The magnetization curve of the spin-(½, 5/2) Heisenberg two-leg ladder

Each cell n ∈ ℤ has spins aₙ and bₙ of lengths ½ and 5/2 (ħ = 1), and

H = H₀ − h Sᶻ_total, with H₀ = Σₙ [aₙ·aₙ₊₁ + bₙ·bₙ₊₁ + 2 aₙ·bₙ].

Bound M, the ground state's Sᶻ per cell, for h ≥ 0.

Bounds on energies, M and h are rounded outwards (lower ones down, upper ones up). Widths come from the printed bounds.

Let e(h) be the ground-state energy per cell. At h = 8, the translates of

K = a₁·a₂ + b₁·b₂ + a₁·b₁ + a₂·b₂ − 4 aᶻ₁ − 4 aᶻ₂ − 4 bᶻ₁ − 4 bᶻ₂

add up to H. The lowest sectors of K begin at −17 for total Sᶻ = 2 (16 states), −18 for 3 (12), −18 for 4 (8) and −17 for 5 (4). So e(8) ≥ −18.

Below, L ≤ e comes in the same way from clusters of up to six spins, with the best added operator that cancels between translates. These are separate certificates, which are not printed, and L(8) = −17.696 improves on the bound from K. A matrix-product state with ⟨H₀⟩ ≤ ε and magnetization m (both rounded safely) gives e ≤ U = ε − hm, rounded up. Reversing all spins shows that M ≥ 0 for h > 0. A ground state at h is a trial state at h′, so (h′ − h)M ≤ U(h) − L(h′), and the best h′ on each side gives the last column. A cluster certificate proves M = 3 for h > 12.001.

h | ε | m | U | L | proved M
0 | −10.4339 | 0 | −10.4339 | −10.774 | within ±0.32
1 | −10.339 | 0.1774 | −10.5164 | −10.817 | 0 to 0.54
2 | −10.0104 | 0.3954 | −10.8012 | −11.069 | 0.01 to 0.77
3 | −9.4323 | 0.6263 | −11.3112 | −11.577 | 0.24 to 1.01
4 | −8.5986 | 0.8644 | −12.0562 | −12.33 | 0.49 to 1.26
5 | −7.5058 | 1.1072 | −13.0418 | −13.313 | 0.73 to 1.49
6 | −6.1507 | 1.3535 | −14.2717 | −14.55901 | 0.97 to 1.72
7 | −4.5293 | 1.6029 | −15.7496 | −16.012 | 1.21 to 1.95
8 | −2.6354 | 1.8554 | −17.4786 | −17.696 | 1.46 to 2.20
9 | −0.4594 | 2.1113 | −19.4611 | −19.677 | 1.76 to 2.44
10 | 2.0188 | 2.3721 | −21.7022 | −21.894 | 2.02 to 2.64
11 | 4.8521 | 2.6419 | −24.2088 | −24.334 | 2.31 to 2.80
12 | 9.00001 | 3 | −26.99999 | −27.00001 | 2.66 to 3
13 | 9 | 3 | −30 | −30 | 3

The trial magnetization rises at every step of this grid until it saturates.

At h = 6, the rows 4 and 8 give (−12.33 + 14.2717)/2 ≤ M ≤ (−14.2717 + 17.696)/2. That interval depends on the cluster (a run of sites in the order a₁, b₁, a₂, …) as follows.

best of up to three clusters of each length, by the sum of both L | L(4) | L(8) | M(6) | width, as a part of saturation | time
a₁…b₂ | −13.00001 | −18 | 0.63 to 1.87 | 41% | 0.3 s
b₁…b₃ | −12.342 | −17.728 | 0.96 to 1.73 | 26% | 3 s
first table (up to 6 spins) | −12.33 | −17.696 | 0.97 to 1.72 | 25% | 12 s

The rounded table can't prove an exactly flat plateau, but it limits how wide one can be. A state of magnetization M has ⟨H₀⟩ ≥ L + hM for every row of the first table. To be a ground state it must lie at or below every trial energy, which is possible only between the fields listed here for chosen values of M.

M | ⟨H₀⟩ ≥ | lowest h | highest h
0 | −10.774 | 0 | (−10.0104 + 10.774)/0.3954 ≤ 1.94
1 | −8.313 | (−8.313 + 9.4323)/(1 − 0.6263) ≥ 2.99 | (−6.1507 + 8.313)/(1.3535 − 1) ≤ 6.12
2 | −1.677 | (−1.677 + 4.5293)/(2 − 1.6029) ≥ 7.18 | (2.0188 + 1.677)/(2.3721 − 2) ≤ 9.94